A moment bootstrap for the Hubbard model on the Kekulé honeycomb lattice at n = 1

Spin-½ electrons move on an infinite two-dimensional lattice with sites A, B, C, D, E and F in each cell. Each cell's bonds, with the far end's cell offset in brackets, are of two types:
  α (in hexagons): A–B, A–F, B–C, C–D, D–E, E–F, with t = 1
  β (between hexagons): A–D(1,0), B–E(0,1), F–C(1,−1), with t = 0.7
Each site has three bonds.

  H = −Σ_bonds t T_ij + Σ_sites (U/2) q_i²,

with T_ij = Σ_σ (c†_iσ c_jσ + h.c.) and q_i = n_i − 1. Here U = 1. There is n = 1 electron per site, and e is the ground-state energy per site. Which families of operators raise the lower bound on e most?

Bounds on e are rounded outwards (lower ones down, upper ones up). Gaps and percentages come from the rounded bounds.

For any operators O_a, the matrix ⟨O_a† O_b⟩ is positive semidefinite. The expectation values (moments) of a ground state averaged over the symmetries of H, particle–hole included, obey this. So the least energy of all symmetric moments that do, and that have the given density, is a lower bound, which a sum of squares certifies. Sites are named by position, so B10 is site B of cell (1,0). The equation of motion
  [c↑(A00), H] = (n↓(A00) − ½) c↑(A00) − [c↑(B00) + c↑(F00)] − 0.7 c↑(D10)
suggests which O to try.

Positive density matrices on single bonds, kept throughout, give e ≥ −2.46155. At that optimum the amplitudes g = ⟨c†_i↑ c_j↑⟩ around a site have Σg² = 3 × 0.498² ≈ 0.744, above Pauli's limit ⟨n↑⟩(1 − ⟨n↑⟩) = 0.500 × 0.500 ≈ 0.250. Operators are taken from windows: those of radius 0 to 4, counted in bonds, around the sites A00 D10 hold 2, 6, 14, 24 and 38 sites. Taking as O every c_i and c†_i in the largest window gives −1.40428. That optimum has Σg² = 2 × 0.2919² + 0.2027² ≈ 0.211. The site is empty, spin up, spin down or doubly occupied with probabilities 0.047, 0.453, 0.453 and 0.047, for which Cauchy–Schwarz allows 0.453(√0.047 + √0.047)² ≈ 0.085, so no state has these moments. Adding b_iσ = (2n_i,−σ − 1)c_iσ gives −1.22794. With windows of radius 0, 1, 2, 3 and 4 this bound is −2.46155, −1.34766, −1.26709, −1.23718 and −1.22794.

Upper bounds come from trial states. Uncorrelated sites, filled at random so as to minimize just the on-site terms, have energy 0. A Hartree–Fock state with no appreciable local spins and about equal densities on all sites gives e ≤ −1.19520. Separate strips holding 8/9 of the bonds, in matrix-product states of bond dimension 50, give e ≤ −1.15313. A gap is the distance from a lower bound to −1.19520, relative to the energy 1.19520 gained over the uncorrelated sites.

Each round now tries every remaining family and keeps the best. One-site operators fill the window of radius 3, and the others that of radius 2, which has 15 bonds. Here a pair i, j is a bond; l is two bonds from i; S is the spin. Adjoints and all spin components are included. The 4-site ρ is the density matrix of the sites A00 B00 C00 E01. A ground state also has ⟨[H, O]⟩ = 0, which is tried for number-conserving O of low degree whose equation needs no new moments. Trials above a size limit were skipped. Each entry is the rise of the rounded lower bound, in percent of the distance 0.03274 from −1.22794 to the upper bound, and 0 stands for anything under 0.05.
family | new moments at first | round 1 | round 2 | round 3 | round 4
{n_i, n_i², S_i, c†_i c_j} | 199 | 0 | 0 | 0.1 | 0
{c_i c_i, c_i c_j} | 69 | 0 | 0 | 0 | 0
q_i c_j | 140 | 6.8 | 1.1 | 1.0 | not tried
S_i c_j | 174 | 13.9 | kept | kept | kept
c†_i c_j c_j | 139 | 1.9 | 0.2 | 0.4 | not tried
q_i q_j | 23 | 0 | 0 | 0 | 0
S_i b_j | 174 | 7.9 | 3.6 | 5.4 | kept
c_i c_l | 118 | 0 | 0 | 0 | 0
S_i c_l | 412 | 4.1 | 4.3 | kept | kept
4-site ρ | 256 | 2.8 | 0.2 | 1.1 | 0.5
⟨[H, O]⟩ = 0 | 0 | 0.1 | 0.3 | 0.1 | 0.1
Once S_i c_l is in, the gain from 4-site ρ grows from 0.2% to 1.1%. Most of what q_i c_j offered in round 1 is also supplied by S_i c_j.

In the ladder each row adds to those above it. The last columns are some uncertified means at one optimum. Sums and limits use their unrounded values.
added | moments | largest matrix | seconds for this solve alone | lower bound | gap | q_i² | T_ij on α | T_ij on β | S_i·S_j on α | S_i·S_j on β | Σg² | its Cauchy–Schwarz limit
bonds only | 13 | 4 | <0.1 | −2.46155 | 106% | 0.454 | 1.991 | 1.991 | −0.410 | −0.410 | 0.744 | 0.248
c_i | 39 | 38 | <0.1 | −1.40428 | 17% | 0.094 | 1.168 | 0.811 | −0.679 | −0.540 | 0.211 | 0.085
b_i | 97 | 76 | 0.1 | −1.22794 | 2.7% | 0.400 | 1.175 | 0.722 | −0.312 | −0.227 | 0.205 | 0.240
S_i c_j | 271 | 106 | 0.3 | −1.22338 | 2.4% | 0.420 | 1.181 | 0.722 | −0.169 | −0.068 | 0.207 | 0.244
S_i c_l | 843 | 154 | 2 | −1.22197 | 2.2% | 0.425 | 1.182 | 0.723 | −0.165 | −0.064 | 0.207 | 0.244
S_i b_j | 1297 | 184 | 4 | −1.22021 | 2.1% | 0.432 | 1.183 | 0.723 | −0.165 | −0.064 | 0.208 | 0.245
4-site ρ | 1519 | 184 | 6 | −1.22004 | 2.1% | 0.432 | 1.183 | 0.723 | −0.165 | −0.064 | 0.208 | 0.245
A spin with three neighbours has Σ_j S_i·S_j ≥ −1.25. In the row 'b_i', a site holds a spin with probability 0.600, which allows −0.750, yet the sum is −0.851. The later rows respect this to 0.01.

From the bound −1.22004 after round 4, leaving out c_i costs 0.06213; b_i costs 0.01061; S_i c_l costs 0.00202; S_i b_j costs 0.00157; S_i c_j costs 0.00138; 4-site ρ costs 0.00017.

The gap 0.02484 of the best bound splits among the terms of H by the difference of their uncertified means:
term | coefficient per site | mean in the bound | in the best trial state | part of the gap
q_i² | 0.5 | 0.4321 | 0.5000 | 0.034
T_ij on α bonds | −1 | 1.1829 | 1.2066 | −0.024
T_ij on β bonds | −0.35 | 0.7233 | 0.6818 | 0.015

Result: −1.22004 ≤ e ≤ −1.19520, a gap of 2.1%.